Two-electron density-matrix bounds for methylmagnesium chloride (CH₃MgCl), (8e, 7o)

The model geometry is C3v, with these bond lengths in Å: Mg–C 2.08; Mg–Cl 2.21; each C–H 1.10. Angles: C–Mg–Cl 180°, H1–C–Mg 111°. H is the Coulomb Hamiltonian of 8 electrons in the 7 natural orbitals of a ¹A′ CASSCF/cc-pVDZ solution, with 15 inner orbitals (12 a′, 3 a″) kept full. This finite model is defined by its integrals in double precision, and its lower bounds say nothing about the continuum.

Orbitals (Cs labels; main atomic weights; outer means beyond the valence shells):
1 (a′): Cl 3s
2 (a″), 3 (a′): Cl 3p
4 (a′): σ(Mg–C); C 2p 60%, Mg 3s 18%
5 (a′): σ*(Mg–C); Mg 3s 47%, C 2p 15%, non-valence 13%
6 (a″), 7 (a′): outer Cl d

The determinant Φ with occupations |2222000⟩ lies at −698.8032 hartree. E is H's lowest singlet eigenvalue, in millihartree (mEh) from there, and −E will be called the correlation energy. How closely does each positivity condition bound E, and what does it forbid?

Energy bounds are rounded outwards (lower ones down, upper ones up). The gaps and percentages that follow come from the printed numbers, and are rounded down where marked ≥.

⟨H⟩ is linear in the one- and two-electron density matrices (the moments), so its minimum under conditions that every state obeys is a lower bound, here certified in interval arithmetic. The minimizing moments are called the optimum. With annihilators a, occupations n = a†a and their total N, ⟨B†B⟩ ≥ 0 for any linear combination B of monomials aa (D), a†a† (Q) or a†a (G). For aaa (T1) or a†aa (T2), the three-electron terms cancel in ⟨B†B + BB†⟩ ≥ 0. The moments are spin-invariant, and obey the sum rules ⟨X(N − 8)⟩ = ⟨XS_z⟩ = 0 for X = 1 or a†a. So the 8 electrons form 10 singlet and 18 triplet pairs, and the 6 holes 6 and 9. The 365 distinct moments fill blocks of these sizes.
operators | A′ | A″
D, Q, spin 0 | 18 | 10
D, Q, spin 1 | 11 | 10
G, spin 0 | 29 | 20
G, spin 1 | 29 | 20
T1, spin 1/2 | 60 | 52
T1, spin 3/2 | 15 | 20
T2, spin 1/2 | 185 | 158
T2, spin 3/2 | 75 | 72

H couples Φ by V = 124 mEh to a function with occupations |2220200⟩ that lies Δ = 1009 above it, so those two alone reach about Δ/2 − √(V² + Δ²/4) = −15. Full CI (260 ¹A′ functions) gives a state Ψ with the leading weights |2222000⟩ 0.972, |2220200⟩ 0.014, |2112011⟩ 0.0053, |2202002⟩ 0.0019, |2022020⟩ 0.0018, |2202020⟩ 0.0017 and occupations 1.999, 1.988, 1.986, 1.970, 0.030, 0.013, 0.013. Ψ proves E ≤ −44.1478 and is numerically exact, so a lower bound's gap to that is its own slack. Among cheaper upper bounds, CISD (51 functions) gives −43.22, CISDT (134 functions) gives −43.35 and CISDTQ (222 functions) gives −44.1419.

In the ladder, Pauli caps each spin orbital at one electron. An eigenvalue is the least value of a condition's mean square over B with coefficients of norm 1, and the last column has those below −10⁻⁵ of the next two conditions, at each optimum.
conditions | E ≥ | gap | gap over −E | seconds | eigenvalues
D | −4292 | 4247.8522 | 9622% | 0.09 | Q −3.0, G −12
D+Pauli | −2138 | 2093.8522 | 4743% | 0.06 | Q −1.0, G −4.8
DQ | −115.8 | 71.6522 | 162% | 0.1 | G −0.25, T1 −0.055
DG | −50.12 | 5.9722 | 14% | 0.2 | Q −0.013, T1 −0.0096
DQG | −45.430 | 1.2822 | 2.9% | 0.2 | T1 −0.0014, T2 −0.0022
DQG+T1 | −44.487 | 0.3392 | 0.77% | 0.3 | T2 −0.00053
DQG+T2 | −44.1663 | 0.0185 | 0.042% | 2.4 | –
DQG+T1+T2 | −44.1644 | 0.0166 | 0.038% | 2.5 | –

D alone lets orbital 4 [σ(Mg–C)] hold 3.74 electrons, and Pauli closes 51% of the D gap.

The D+Pauli optimum violates Q, for example on orbital 4 [σ(Mg–C)]. For B = a†₄↑a†₄↓, B†B = (1−n₄↑)(1−n₄↓) = 1 − n₄↑ − n₄↓ + n₄↑n₄↓ has the mean 0.015 in Ψ, but −0.890 in that optimum. In all, Q closes 97% of the D+Pauli gap. Imposing this inequality alone gives E ≥ −1827, or 15% of the gain from Q.

The DQ optimum violates G, for example on orbitals 6, 7 [outer Cl d]. Take B₁ = a†₇↓a₆↓ and B₂ = a†₆↑a₇↑.
rounded mean of | Ψ | DQ
B₁†B₁ = n₆↓(1−n₇↓) = n₆↓ − n₆↓n₇↓ | 0.005 | −0.005
B₂†B₂ = (1−n₆↑)n₇↑ = n₇↑ − n₆↑n₇↑ | 0.005 | −0.005
B₁†B₂ = a†₆↓a₇↓a†₆↑a₇↑ = a†₆↑a†₆↓a₇↓a₇↑ | 0.004 | 0.035
The last column's −0.005 for B₁ is already impossible, and the cross term makes it worse. For B = B₁ − B₂, ⟨B†B⟩ = −0.005 − 0.005 − 2×0.035 = −0.080, against 0.002 in Ψ. In all, G closes 98% of the DQ gap. Imposing this 2×2 block alone gives E ≥ −100.7, or 21% of the gain from G. All of G on these 2 orbitals gives E ≥ −93.3, or 32% of that gain.

The DG optimum violates Q, for example on orbitals 2 [Cl 3p], 4 [σ(Mg–C)] and 5 [σ*(Mg–C)]. Take B₁ = a†₂↑a†₂↓ and B₂ = a†₄↑a†₅↓.
rounded mean of | Ψ | DG
B₁†B₁ = (1−n₂↑)(1−n₂↓) = 1 − n₂↑ − n₂↓ + n₂↑n₂↓ | 0.0033 | 0.0014
B₂†B₂ = (1−n₄↑)(1−n₅↓) = 1 − n₄↑ − n₅↓ + n₄↑n₅↓ | 0.0002 | 0.0010
B₁†B₂ = a₂↓a₂↑a†₄↑a†₅↓ = a†₄↑a†₅↓a₂↓a₂↑ | 0.0000 | 0.0042
In the last column the cross term's size exceeds the Cauchy–Schwarz limit √(0.0014×0.0010) = 0.0012. For B = B₁ − B₂, ⟨B†B⟩ = 0.0014 + 0.0010 − 2×0.0042 = −0.0060, against 0.0035 in Ψ. In all, Q closes 79% of the DG gap. Imposing this 2×2 block alone gains next to nothing. All of Q on these 3 orbitals gives E ≥ −49.86, or 5.5% of the gain from Q.

The DQG optimum violates T1, for example on orbitals 2 [Cl 3p], 4 [σ(Mg–C)], 5 [σ*(Mg–C)] and 7 [outer Cl d]. Take B₁ = a₇↑a₄↑a₂↑ and B₂ = a₅↑a₄↑a₂↑ (braces are anticommutators).
rounded mean of | Ψ | DQG
{B₁†, B₁} = n₂↑n₄↑n₇↑ + (1−n₂↑)(1−n₄↑)(1−n₇↑) = 1 − n₂↑ − n₄↑ − n₇↑ + n₂↑n₄↑ + n₂↑n₇↑ + n₄↑n₇↑ | 0.0028 | 0.0028
{B₂†, B₂} = n₂↑n₄↑n₅↑ + (1−n₂↑)(1−n₄↑)(1−n₅↑) | 0.0003 | 0.0000
{B₁†, B₂} = [n₂↑n₄↑ − (1−n₂↑)(1−n₄↑)]a†₇↑a₅↑ = −(1 − n₂↑ − n₄↑)a†₇↑a₅↑ | −0.0007 | −0.0012
In the last column B₂ has a mean square of about zero, which by Cauchy–Schwarz leaves no room for such a cross term. For B = B₁ + 2B₂, ⟨B†B + BB†⟩ = 0.0028 + 4×0.0000 − 4×0.0012 = −0.0020, against 0.0012 in Ψ. In all, T1 closes 74% of the DQG gap. Imposing this 2×2 block alone gives E ≥ −45.396, or 3.6% of the gain from T1. All of T1 on these 4 orbitals gives E ≥ −45.395, or 3.7% of that gain.

The DQG optimum violates T2, for example on orbitals 2, 3 [Cl 3p] and 6, 7 [outer Cl d]. Take B₁ = a†₆↓a₇↑a₆↑ and B₂ = a†₃↓a₆↑a₂↑.
rounded mean of | Ψ | DQG
{B₁†, B₁} = n₆↑(1−n₆↓)n₇↑ + (1−n₆↑)n₆↓(1−n₇↑) = n₆↓ − n₆↑n₆↓ + n₆↑n₇↑ − n₆↓n₇↑ | 0.0038 | 0.0039
{B₂†, B₂} = n₂↑(1−n₃↓)n₆↑ + (1−n₂↑)n₃↓(1−n₆↑) | 0.0032 | 0.0024
{B₁†, B₂} = −[n₆↑ + (1−n₆↑)]a†₃↓a†₇↑a₆↓a₂↑ = −a†₃↓a†₇↑a₆↓a₂↑ | 0.0034 | 0.0036
In the last column the cross term's size exceeds the Cauchy–Schwarz limit √(0.0039×0.0024) = 0.0031. For B = B₁ − B₂, ⟨B†B + BB†⟩ = 0.0039 + 0.0024 − 2×0.0036 = −0.0009, against 0.0002 in Ψ. In all, T2 closes 99% of the DQG gap. Imposing this 2×2 block alone gives E ≥ −45.381, or 3.9% of the gain from T2. All of T2 on these 4 orbitals gives E ≥ −45.236, or 15% of that gain.

The DQG+T1 optimum violates T2, for example on orbitals 1 [Cl 3s], 3 [Cl 3p], 5 [σ*(Mg–C)] and 7 [outer Cl d]. Take B₁ = a†₁↓a₅↑a₃↑, B₂ = a†₁↓a₃↑a₁↑ and B₃ = a†₁↓a₇↑a₁↑.
rounded mean of | Ψ | DQG+T1
{B₁†, B₁} = (1−n₁↓)n₃↑n₅↑ + n₁↓(1−n₃↑)(1−n₅↑) = n₁↓ − n₁↓n₃↑ − n₁↓n₅↑ + n₃↑n₅↑ | 0.006382 | 0.006130
{B₂†, B₂} = n₁↑(1−n₁↓)n₃↑ + (1−n₁↑)n₁↓(1−n₃↑) | 0.000060 | 0.000033
{B₃†, B₃} = n₁↑(1−n₁↓)n₇↑ + (1−n₁↑)n₁↓(1−n₇↑) | 0.000044 | 0.000013
{B₁†, B₂} = −[(1−n₁↓)n₃↑ − n₁↓(1−n₃↑)]a†₅↑a₁↑ = (n₁↓ − n₃↑)a†₅↑a₁↑ | −0.000016 | −0.000274
{B₁†, B₃} = [(1−n₁↓) + n₁↓]a†₃↑a†₅↑a₇↑a₁↑ = a†₃↑a†₅↑a₇↑a₁↑ | 0.000215 | 0.000318
{B₂†, B₃} = [n₁↑(1−n₁↓) − (1−n₁↑)n₁↓]a†₃↑a₇↑ = (n₁↑ − n₁↓)a†₃↑a₇↑ | 0.000008 | 0.000013
For B = B₁ + 6B₂ − 9B₃, the last column gives ⟨B†B + BB†⟩ = 0.006130 + 36×0.000033 + 81×0.000013 − 12×0.000274 − 18×0.000318 − 108×0.000013 = −0.002045, against 0.007180 in Ψ. In all, T2 closes 95% of the DQG+T1 gap. Imposing this 3×3 block alone gives E ≥ −44.485, or 0.6% of the gain from T2. All of T2 on these 4 orbitals gives E ≥ −44.450, or 11% of that gain.

The optima's moments, here and above, are uncertified. In this selection, n with no arrow counts both spins.
rounded mean of | Ψ | DQG+T1+T2 | DQG+T1 | DQG | DQ
n₁ | 1.999 | 1.999 | 1.999 | 1.999 | 1.990
n₂ | 1.988 | 1.988 | 1.987 | 1.987 | 1.960
n₃ | 1.986 | 1.986 | 1.986 | 1.986 | 1.960
n₄ | 1.970 | 1.970 | 1.970 | 1.970 | 1.973
n₅ | 0.030 | 0.030 | 0.030 | 0.031 | 0.038
n₆, n₇ | 0.013 | 0.013 | 0.014 | 0.014 | 0.040
a†₅↑a†₅↓a₄↓a₄↑ | −0.120 | −0.120 | −0.120 | −0.120 | −0.145
a†₇↑a†₇↓a₃↓a₃↑ | −0.043 | −0.043 | −0.043 | −0.042 | −0.135
a†₆↑a†₆↓a₂↓a₂↑ | −0.042 | −0.042 | −0.042 | −0.043 | −0.137

So −44.1644 ≤ E ≤ −44.1478. CISD provably holds at least 43.22/45.430 ≥ 95.1% of the correlation energy by DQG, and 43.22/44.1644 ≥ 97.8% by DQG+T1+T2.